Chiral two-photon Rabi model with a Stark term: which of two sectors lies lower

A doublet (σz = ±1, σ₊ = σ₋† = |↑⟩⟨↓|) couples to untruncated oscillators a and b. In units of a's quantum,
H = a†a + 1.25b†b + σz − 0.25σz a†a + 0.25(a²σ₊ + a†²σ₋) + 0.25(b†²σ₊ + b²σ₋).
E₁ is the lowest energy among the states that H connects to |0,0,↓⟩ (no quanta in a, none in b), and E₂ the same for |0,1,↓⟩. Enclose E₂ − E₁.

Bounds are rounded outwards (lower ones down, upper ones up), and pivots are rounded down. Gaps come from the printed numbers.

First sector. a²σ₊ annihilates |0,0,↓⟩, and b†²σ₊ and a†²σ₋ alternately generate |0,0,↓⟩, |0,2,↑⟩, |2,2,↓⟩, |2,4,↑⟩, |4,4,↓⟩, …. In this chain d(n) = ⟨n|H|n⟩ and β(n) = ⟨n−1|H|n⟩², counting sites from 0.
|2j,2j,↓⟩: d(2j) = 2j + 1.25(2j) − 1 + 0.25(2j) = 5j − 1, β(2j) = 0.0625(2j)(2j−1).
|2j,2j+2,↑⟩: d(2j+1) = 2j + 1.25(2j+2) + 1 − 0.25(2j) = 4j + 3.5, β(2j+1) = 0.0625(2j+2)(2j+1).
Thus d = −1, 3.5, 4, 7.5, 9, 11.5, 14, 15.5, … and β = 0, 0.125, 0.125, 0.75, 0.75, 1.875, 1.875, 3.5, ….

Second sector. a²σ₊ annihilates |0,1,↓⟩, and b†²σ₊ and a†²σ₋ alternately generate |0,1,↓⟩, |0,3,↑⟩, |2,3,↓⟩, |2,5,↑⟩, |4,5,↓⟩, ….
|2j,2j+1,↓⟩: d(2j) = 2j + 1.25(2j+1) − 1 + 0.25(2j) = 5j + 0.25, β(2j) = 0.0625(2j)(2j−1).
|2j,2j+3,↑⟩: d(2j+1) = 2j + 1.25(2j+3) + 1 − 0.25(2j) = 4j + 4.75, β(2j+1) = 0.0625(2j+3)(2j+2).
Thus d = 0.25, 4.75, 5.25, 8.75, 10.25, 12.75, 15.25, 16.75, … and β = 0, 0.375, 0.125, 1.25, 0.75, 2.625, 1.875, 4.5, ….

In the first sector, ψ = (50, −4) has Σψ² = 2516 and Σdψ² = −2500 + 56 = −2444, and the links subtract 2(200√0.125) ≥ 141.4, so ⟨H⟩ ≤ (−2444 − 141.4)/2516 ≤ −1.027. For any weight q > 0, a link can lower the energy by at most qψ(n)² + (β/q)ψ(n−1)², by a completed square. So H ≥ diag R, with R(n) = d(n) − q(n) − β(n+1)/q(n+1) and q(0) = 0. In the second sector, q(2j) = 1.25(2j) and q(2j+1) = 1.25(2j+3) give
R(2j) = 5j + 0.25 − 1.25(2j) − 0.05(2j+2) = 2.4j + 0.15,
R(2j+1) = 4j + 4.75 − 1.25(2j+3) − 0.05(2j+1) = 1.4j + 0.95.
Beyond site 3, R(n) ≥ R(5) = 3.75 ≥ x = 0.166, so there the pivots of H − x, eliminated inwards by p(n) = d(n) − x − β(n+1)/p(n+1), are at least q(n). From q(4) = 5, rounding down:
p(3): 8.584 − 0.75/5 → 8.434
p(2): 5.084 − 1.25/8.434 → 4.935
p(1): 4.584 − 0.125/4.935 → 4.558
p(0): 0.084 − 0.375/4.558 → 0.001
All are positive, so E₂ ≥ 0.166 > −1.027 ≥ E₁.

Conversely, for E₂, ψ = (50, −7) has Σψ² = 2549 and Σdψ² = 625 + 232.75 = 857.75, and the links subtract 2(350√0.375) ≥ 428.6, so ⟨H⟩ ≤ (857.75 − 428.6)/2549 ≤ 0.169. For E₁, q(2j) = 1.25(2j) and q(2j+1) = 1.25(2j+2) give
R(2j) = 5j − 1 − 1.25(2j) − 0.05(2j+1) = 2.4j − 1.05,
R(2j+1) = 4j + 3.5 − 1.25(2j+2) − 0.05(2j+1) = 1.4j + 0.95.
Beyond site 3, R(n) ≥ R(4) = 3.75 ≥ x = −1.029, and from q(4) = 5:
p(3): 8.529 − 0.75/5 → 8.379
p(2): 5.029 − 0.75/8.379 → 4.939
p(1): 4.529 − 0.125/4.939 → 4.503
p(0): 0.029 − 0.125/4.503 → 0.001
Hence 1.193 ≤ E₂ − E₁ ≤ 0.169 + 1.029 = 1.198.

With more digits, and the two gaps' sum relative to the splitting of about 1.20:
last site kept | E₁ | E₂ | both gaps/splitting | decided | time
1 | [−1.02792, −1.02760] | [0.16726, 0.16816] | 0.0010 | yes | 6 ms
2 | [−1.0277646, −1.0277599] | [0.167703, 0.167722] | 2.0e-5 | yes | 6 ms
3 | [−1.027762663, −1.027762613] | [0.16770825, 0.16770849] | 2.4e-7 | yes | 8 ms
So 1.19547086 ≤ E₂ − E₁ ≤ 1.19547116 from the last row, against 1.25 without the coupling. The last row's upper states have ⟨a†a⟩ ≈ 6.34e-5, ⟨b†b⟩ ≈ 0.0123 and ⟨σz⟩ ≈ −0.988, against ⟨a†a⟩ ≈ 1.85e-4, ⟨b†b⟩ ≈ 1.04 and ⟨σz⟩ ≈ −0.965 (uncertified).

With the couplings scaled by λ:
λ | E₂ − E₁
0.25 | [1.24, 1.25]
0.5 | [1.23, 1.24]
0.75 | [1.21, 1.22]
1 | [1.19, 1.20]
1.25 | [1.16, 1.17]
1.5 | [1.12, 1.13]
2 | [1.04, 1.05]